Energy bounds for the spin-½ XXZ chain with Thue–Morse bonds

An infinite chain has spins Sₙ of length ½ (ħ = 1). A bond of type A adds 0.5 (SˣₙSˣₙ₊₁ + SʸₙSʸₙ₊₁) + 0.25 SᶻₙSᶻₙ₊₁ to H, and one of type B adds SˣₙSˣₙ₊₁ + SʸₙSʸₙ₊₁ + 0.5 SᶻₙSᶻₙ₊₁. The letters are those of the infinite word that A → AB, B → BA generates. Bound the ground-state energy per site, e.

Bounds are rounded outwards (lower ones down, upper ones up). Gaps come from the printed bounds.

The word begins ABBABAABBAABABBABAABABBA. The letter counts transform by [[1, 1], [1, 1]], with leading eigenvalue 2, so A and B have frequencies 1/2 and 1/2. Counting longer words in the substituted ones gives theirs likewise. Share each term equally among the windows of three spins that hold it. H is the sum of the windows' operators, so e is at least the mean of their lowest levels.

bonds | frequency | operator | lowest level
AA | 1/6 | 0.25 (Sˣ₁Sˣ₂ + Sʸ₁Sʸ₂) + 0.125 Sᶻ₁Sᶻ₂ + 0.25 (Sˣ₂Sˣ₃ + Sʸ₂Sʸ₃) + 0.125 Sᶻ₂Sᶻ₃ | −(1 + √33)/32 ≈ −0.2108
AB | 1/3 | 0.25 (Sˣ₁Sˣ₂ + Sʸ₁Sʸ₂) + 0.125 Sᶻ₁Sᶻ₂ + 0.5 (Sˣ₂Sˣ₃ + Sʸ₂Sʸ₃) + 0.25 Sᶻ₂Sᶻ₃ | −0.3390
BA | 1/3 | 0.5 (Sˣ₁Sˣ₂ + Sʸ₁Sʸ₂) + 0.25 Sᶻ₁Sᶻ₂ + 0.25 (Sˣ₂Sˣ₃ + Sʸ₂Sʸ₃) + 0.125 Sᶻ₂Sᶻ₃ | −0.3390
BB | 1/6 | 0.5 (Sˣ₁Sˣ₂ + Sʸ₁Sʸ₂) + 0.25 Sᶻ₁Sᶻ₂ + 0.5 (Sˣ₂Sˣ₃ + Sʸ₂Sʸ₃) + 0.25 Sᶻ₂Sᶻ₃ | −(1 + √33)/16 ≈ −0.4215

So e ≥ −0.3314.

On four spins equal shares give −0.3459. Shares may depend on the word, if they still add up along the chain. These optimized and rounded ones do better:

bonds | frequency | operator | lowest level
AAB | 1/6 | 0.1 (Sˣ₁Sˣ₂ + Sʸ₁Sʸ₂) + 0.25 (Sˣ₂Sˣ₃ + Sʸ₂Sʸ₃) + 0.2 Sᶻ₂Sᶻ₃ + 0.2 (Sˣ₃Sˣ₄ + Sʸ₃Sʸ₄) + 0.1 Sᶻ₃Sᶻ₄ | −0.2356
ABA | 1/6 | 0.15 (Sˣ₁Sˣ₂ + Sʸ₁Sʸ₂) + 0.05 Sᶻ₁Sᶻ₂ + 0.6 (Sˣ₂Sˣ₃ + Sʸ₂Sʸ₃) + 0.3 Sᶻ₂Sᶻ₃ + 0.15 (Sˣ₃Sˣ₄ + Sʸ₃Sʸ₄) + 0.05 Sᶻ₃Sᶻ₄ | −0.4039
ABB | 1/6 | 0.15 (Sˣ₁Sˣ₂ + Sʸ₁Sʸ₂) + 0.05 Sᶻ₁Sᶻ₂ + 0.45 (Sˣ₂Sˣ₃ + Sʸ₂Sʸ₃) + 0.25 Sᶻ₂Sᶻ₃ + 0.35 (Sˣ₃Sˣ₄ + Sʸ₃Sʸ₄) + 0.15 Sᶻ₃Sᶻ₄ | −0.3969
BAA | 1/6 | 0.2 (Sˣ₁Sˣ₂ + Sʸ₁Sʸ₂) + 0.1 Sᶻ₁Sᶻ₂ + 0.25 (Sˣ₂Sˣ₃ + Sʸ₂Sʸ₃) + 0.2 Sᶻ₂Sᶻ₃ + 0.1 (Sˣ₃Sˣ₄ + Sʸ₃Sʸ₄) | −0.2356
BAB | 1/6 | 0.2 (Sˣ₁Sˣ₂ + Sʸ₁Sʸ₂) + 0.1 Sᶻ₁Sᶻ₂ + 0.2 (Sˣ₂Sˣ₃ + Sʸ₂Sʸ₃) + 0.15 Sᶻ₂Sᶻ₃ + 0.2 (Sˣ₃Sˣ₄ + Sʸ₃Sʸ₄) + 0.1 Sᶻ₃Sᶻ₄ | −0.2748
BBA | 1/6 | 0.35 (Sˣ₁Sˣ₂ + Sʸ₁Sʸ₂) + 0.15 Sᶻ₁Sᶻ₂ + 0.45 (Sˣ₂Sˣ₃ + Sʸ₂Sʸ₃) + 0.25 Sᶻ₂Sᶻ₃ + 0.15 (Sˣ₃Sˣ₄ + Sʸ₃Sʸ₄) + 0.05 Sᶻ₃Sᶻ₄ | −0.3969

So e ≥ −0.3240.

From above, cut the chain into blocks in symmetrized ground states, so that cut bonds average to zero. For example, open blocks have ground energies −0.313 for A, −0.625 for B, −0.972 for AAB, −0.843 for ABA, −1.082 for ABB and −1.275 for BAB. Optimized cuts give e ≤ −0.234 for blocks of up to 2 spins, −0.269 for 4, −0.281 for 6, −0.283 for 8, −0.285 for 10, −0.287 for 12 and −0.287 for 14. With up to six, the main blocks are ABABB (50% of the spins), BAABB (25%) and ABBAB (12%). After 10 substitutions A and B become blocks of 1024 and 1024 spins that tile the chain with the frequencies of A and B. On them, matrix-product states of bond dimension 16 have energies of at most −298.77 and −298.66, so the mean energy over the mean length gives e ≤ −0.291.

In the optimized lower bounds below, each window may pass to the next any operator on their common spins, which can beat the shares printed above. A gap is the distance to −0.291, as a fraction of |e| ≈ 0.291.

spins | words | equal shares | gap | optimized | gap | time
3 | 4 | −0.3314 | 14% | −0.3314 | 14% | 0.2 s
4 | 6 | −0.3459 | 19% | −0.324 | 11% | 0.5 s
5 | 10 | −0.318 | 9.3% | −0.306 | 5.2% | 1 s
6 | 12 | −0.324 | 11% | −0.305 | 4.8% | 3 s

Hence −0.305 ≤ e ≤ −0.291. The lower bound comes from the optimized windows of six spins in this table, by a separate certificate that is not printed.